A donor with mass ratio 0.25 in a magnetic field of 6: finding a lower bound with a short, complete proof

An electron moves at distance r from a charge 1 fixed at the origin, and at distance ρ from the z axis. Its mass is 0.25 along z and 1 across, so throughout, the z terms of ∇² and of products of gradients are divided by 0.25. A magnetic field of strength 6 is parallel to z. In the symmetric gauge, and with spin left out, it adds 6²/8 times the squared distance from the axis. E is the lowest level with angular momentum 0 about the z axis. In the crystal's effective atomic units
  H = −∇²/2 + V, with V = 9ρ²/2 − 1/r.
A large variational calculation gives E ≈ 2.03996 (computed), and the continuum starts at 3. The task is to prove a lower bound without a basis set, and to find an upper bound.

The configurations are 0 ≤ ρ ≤ r. The lowest state is unique and has no nodes, so it is a function of r and ρ. With Δ = ∇²,
  |∇r|² = 4 − 3ρ²/r², |∇ρ|² = 1, ∇r·∇ρ = ρ/r, Δr = 2/r + 3ρ²/r³, Δρ = 1/ρ.

The local energy of φ = exp(−S) is
  W = Hφ/φ = V + ΔS/2 − |∇S|²/2.
For any state ψ of this form, integration by parts gives ⟨ψ|H − W|ψ⟩ = ∫|∇ψ − ψ∇φ/φ|²/2 ≥ 0, so E ≥ inf W (Barta's inequality). Here S must be finite inside the region. It may have cusps, but no kink across a surface, which would add a delta function to W. To be checked by hand, the proof must be short, so allow at most 20 terms in the numerator of W minus a constant, as one fraction in r and ρ. Limits are for ε → 0⁺. Proved bounds are rounded outwards.

A beam search adds simple terms to S one at a time, within that limit, with constants sized from the variational calculation. At each step it keeps up to three forms of S, judged by their gap to the computed E and the length of the numerator, and in all it tries about 110. The steps below retrace the start of the winning form, and show in hindsight that all but the last fall short of the final bound. Each new term is compared with others that are picked afterwards, from those that do clearly worse, or from the best few of those that are too long for the search.

Start with S = αr, for which
  W = (α − 1)/r + 3αρ²/(2r³) − 2α² + 3α²ρ²/(2r²) + 9ρ²/2.
A search over simple configurations finds one that bounds inf W from above.
  At r = 0.5, ρ = 0 (along the axis), W is W₁ = −2α² + 2α − 2.
So inf W ≤ W₁ = −3/2 − (2α − 1)²/2. Whatever the coefficients, that is at most −1.5.

Some candidates for a term βf, with all the coefficients optimized (computed):
  f | terms in the numerator | best β | inf W
  r/(0.3 + ρ²) | 24 | no gain (meaning under about 1% of what is left to gain)
  ln(1 + ρ) | 15 | 1.3 | 0.0
  ln(0.5 + ρ²) | 13 | 0.80 | −0.2
  ρ² | 6 | 1.4 | 0.7
The winning form has f = ρ², for which Δf = 4, so that S = αr + βρ² and
  W = (α − 1)/r + 3αρ²/(2r³) + 2β − 2α² + 3α²ρ²/(2r²) − 2αβρ²/r + (9 − 4β²)ρ²/2.
A search over simple configurations finds a few that bound inf W from above.
  At r = ε, ρ = 0 (at the origin, along the axis), εW tends to C₁ = α − 1, which must not be negative.
  At r = 1, ρ = 0.5 (at 30° to the axis), W is W₁ = −13α²/8 − αβ/2 − β²/2 + 11α/8 + 2β + 1/8.
So inf W ≤ W₁ + 2C₁ = −13α²/8 − αβ/2 − β²/2 + 27α/8 + 2β − 15/8 = 409/384 − (26α + 4β − 27)²/416 − (48β − 77)²/4992. Whatever the coefficients, that is at most 1.07.

Some candidates for a term γf, with all the coefficients optimized (computed):
  f | terms in the numerator | best γ | inf W
  ρ²/r | 10 | 0.20 | 1.75
  ln(0.5 + ρ) | 17 | 0.15 | 1.67
  ρ⁴/(5 + r²) | 38 | no gain
  ρ | 9 | 0.28 | 1.60
  ln(2 + r²) | 14 | no gain
  ρ³/r | 15 | no gain
The winning form has f = ρ²/r, for which Δf = 4/r + 2ρ²/r³ − 9ρ⁴/r⁵, so that S = αr + βρ² + γρ²/r.
The winning form has one more term, ρ⁴/r², which raises inf W to about 1.89 (computed). But no short proof is found beyond this step, so stop here.
This step's optimum has α ≈ 0.599, β ≈ 1.23 and γ ≈ 0.200. To leave room to round the coefficients, aim for E ≥ 1.7. The best bound proved along the way is E ≥ 1.87, with S = 11r/20 + 31ρ²/25 + 23ρ²/(100r) − 7ρ⁴/(100r²), but its proof is not short enough to check by hand.

Round the coefficients to fractions one at a time, optimizing the rest again. Repeat with larger denominators, and keep the shortest proof found. With S = 3r/5 + 37ρ²/30 + ρ²/(5r),
  ∂S/∂r = 3/5 − ρ²/(5r²)
  ∂S/∂ρ = 2ρ/(5r) + 37ρ/15
  ΔS = 2/r + 11ρ²/(5r³) − 9ρ⁴/(5r⁵) + 74/15
Multiply W − 1.7 by D = 450r⁶, which is positive, one part at a time:
  D(V − 1.7) = −450r⁵ − 765r⁶ + 2025r⁶ρ²
  DΔS/2 = 450r⁵ + 495r³ρ² − 405rρ⁴ + 1110r⁶
  D|∇S|²/2 = 9(3r² − ρ²)²(4r² − 3ρ²) + 6r²ρ²(3r² − ρ²)(6 + 37r) + r⁴ρ²(6 + 37r)²
    = 324r⁶ − 315r⁴ρ² + 162r²ρ⁴ − 27ρ⁶ + 1110r⁵ρ² − 222r³ρ⁴ + 1369r⁶ρ²
  N = D(W − 1.7) = 495r³ρ² − 405rρ⁴ + 21r⁶ + 315r⁴ρ² − 162r²ρ⁴ + 27ρ⁶ − 1110r⁵ρ² + 222r³ρ⁴ + 656r⁶ρ²
W is lowest near r = 1.1, ρ = 0, so try simple squares, including some that are small there, along with factors that can't be negative in any configuration, and choose among them by linear programming:
  N = 2ρ⁴(35r² + 3ρ²)(4 − 5r)²/3 + 5rρ²(3 + 8r)(5 − 4r)²(r² − ρ²) + 5rρ²(4ρ² − 3r)² + 43r³ρ²(1 − r)² + (30rρ² + 20r⁴ + 21r²ρ² + 5ρ⁴ + 206r³ρ² + 50r²ρ⁴)(r² − ρ²) + 2r³ρ² + r⁶ + 2r²ρ⁴/3 + r⁵ρ² + 4r³ρ⁴/3 + 16r⁶ρ² + 20r⁴ρ⁴/3
In the final forms, every term is a product of squares and of factors that are nonnegative in the allowed ranges, so W ≥ 1.7 everywhere, and E ≥ 1.7.

For an upper bound, try ψ = P exp(−S), with S = αr and P a polynomial. With the parameters optimized (computed), a constant polynomial gives 4.201. Add up to three more terms, one at a time, for as long as each closes at least 5% of the gap to the computed E and leaves the working short.
For the first of them, eight candidates are tried. The best, and a few of those that do clearly worse, would give:
  r⁴: 4.078
  ρ⁴: 4.021
  r: 3.726
  r² − ρ²: 2.943
  r²: 3.670
Keep r² − ρ².
The other seven are tried for the next term, and are listed in the same way:
  r⁴: 2.808
  r³: 2.796
  r: 2.748
  r²: 2.919
Keep r.
The other six are tried for the next term, and are listed in the same way:
  ρ⁴: 2.645
  ρ²: 2.553
  r³: 2.586
  r⁴: 2.640
Keep ρ².

Take S = 5r/2 and P = 1 + 2(r² − ρ²) + 3r − 2ρ². By the variational principle E ≤ ⟨WP² + |∇P|²/2⟩/⟨P²⟩, where ⟨X⟩ is the mean of X with weight exp(−2S). Here
  W = V + ΔS/2 − |∇S|²/2 = 3/(2r) + 15ρ²/(4r³) − 25/2 + 75ρ²/(8r²) + 9ρ²/2
  P² = 1 + 6r + 13r² − 8ρ² + 12r³ − 24rρ² + 4r⁴ − 16r²ρ² + 16ρ⁴
  |∇P|²/2 = 18 − 27ρ²/(2r²) + 48r − 60ρ²/r + 32r² − 24ρ²
Averaged over directions, ρ² → 2r²/3, ρ⁴ → 8r⁴/15 and ρ⁶ → 16r⁶/35. The radial integral has the weight r², with r from 0 to ∞. Every integrand is then a polynomial times an exponential, and ∫rⁿ exp(−kr) = n!/kⁿ⁺¹.
With the exact means, ⟨P²⟩ = 4647/625 and ⟨WP² + |∇P|²/2⟩ ≈ 19.008, which proves E ≤ 2.557.

Together, 1.7 ≤ E ≤ 2.557, a window of 0.857. The continuum starts at 3, so the state is bound.